A strict-correlation bound on the ground state of two electrons hopping on 12 sites of a kagome lattice

A finite lattice model has two spin-polarized electrons, at most one per site. Along two unit vectors at 60°, the sites are A (2,0), B (3,0), C (4,0), D (2,1), E (1,2), F (2,2), G (3,2), H (0,3), J (0,4), K (1,4), L (2,4), M (0,5):

   A B C
    D
   E F G
  H
   J K L
    M

The softened Coulomb pair energy 500/√(r² + 4) is rounded to w = 224, 189, 177, 151, 139, 125, 121, 112, 104, 100 at squared distances r² = 1, 3, 4, 7, 9, 12, 13, 16, 19, 21. A trap 11r² around F gives the rounded site energies v = A 44, B 33, C 44, D 11, E 11, F 0, G 11, H 33, J 44, K 33, L 44, M 77. With n_i counting the particles on site i, the Hamiltonian is Ĥ = T + Σ v_i n_i + W, where W is the total repulsion and T hops with amplitude −t = −50 along the bonds AB, AD, BC, BD, DE, DF, EF, EH, FG, HJ, JK, JM, KL, KM. E₀ is its lowest eigenvalue.

Bounds are rounded outwards (lower ones down, upper ones up). Gaps come from the printed numbers.

The pair energies are
    B   C   D   E   F   G   H   J   K   L   M
A 224 177 224 189 177 151 151 125 121 112 104
B     224 224 177 189 177 139 121 125 121 104
C         189 151 177 189 121 112 121 125 100
D             224 224 189 177 151 151 139 125
E                 224 177 224 189 177 151 151
F                     224 189 177 189 177 151
G                         151 151 177 189 139
H                             224 189 151 177
J                                 224 177 224
K                                     224 224
L                                         189

Upper bounds. Without hopping, the best configuration (list of occupied sites) is BK, with repulsion 125 and site energy 66, so E₀ ≤ 191. A trial vector from diagonalizing 66 states gives E₀ ≤ −41.26, with ⟨n⟩ = A 0.15, B 0.22, C 0.03, D 0.35, E 0.11, F 0.12, G 0.02, H 0.07, J 0.30, K 0.35, L 0.08, M 0.20. Gaps are relative to the 232.26 that hopping gains.

Lower bounds. For any potential u, Ĥ = (T + Σ (v_i + u_i) n_i) + (W − Σ u_i n_i). The first part describes free fermions, and is at least the sum of its lowest filled levels, which are rounded down here. The second is classical, and is at least its minimum over the 66 configurations.
1. Take u = 0. The filled levels sum to −122.40 − 70.54 = −192.94. The classical minimum is 100, at CM. So E₀ ≥ −92.94 (gap 22%).
2. Take u = −v, which leaves bare hopping. The filled levels sum to −138.14 − 115.26 = −253.40. The classical minimum is 125 + 66 = 191, at BK. So E₀ ≥ −62.40 (gap 9.1%).
3. Take the mean field of the trial occupations, Σ_{j≠i} w_ij ⟨n_j⟩, rounded and shifted: u = (13, 0, 13, 6, 72, 73, 56, 65, 15, 6, 32, 11). The filled levels sum to −93.85 − 55.25 = −149.10. The classical minimum is 151 − 121 = 30, at GH. So E₀ ≥ −119.10 (gap 34%).
4. Maximize over u, which is Kohn–Sham theory with the strictly correlated functional, and round: u = (12, 12, 0, 42, 68, 68, 30, 42, 30, 30, 4, 4). The filled levels sum to −79.83 − 46.24 = −126.07. The classical minimum is 121 − 42 = 79, at AK (tied with 13 others). So E₀ ≥ −47.07 (gap 2.5%).

Before u is rounded, mixtures of the free ground states and of the classical minima share one density, A 0.15, B 0.22, C 0.04, D 0.33, E 0.12, F 0.13, G 0.02, H 0.08, J 0.28, K 0.34, L 0.10, M 0.19 (uncertified). The determinant of the filled levels is itself a trial state, with energy at most −40.3. The gap of 5.81 has two sources: the trial vector lies 0.66 above step 4's sum of levels and 5.15 above its classical minimum. Eight of the vector's likeliest configurations are
configuration | repulsion W | Σu | W − Σu above its minimum | probability
DK | 151 | 72 | 0 | 0.124
DJ | 151 | 72 | 0 | 0.104
BK | 125 | 42 | 4 | 0.076
DM | 125 | 46 | 0 | 0.072
BJ | 121 | 42 | 0 | 0.068
AK | 121 | 42 | 0 | 0.055
AJ | 125 | 42 | 4 | 0.046
BM | 104 | 16 | 9 | 0.043

Changing the hopping, with u optimized anew and each gap relative to that hopping's gain:
t | E₀ ≥, with u = 0 | E₀ ≥, best u | E₀ ≤ | gap
5 | 101.6 | 174.31 | 176.60 | 16%
15 | 70.1 | 127.37 | 131.66 | 7.2%
50 | −93.0 | −47.07 | −41.26 | 2.5%
100 | −344.3 | −299.26 | −293.27 | 1.2%
300 | −1356.3 | −1312.00 | −1305.74 | 0.42%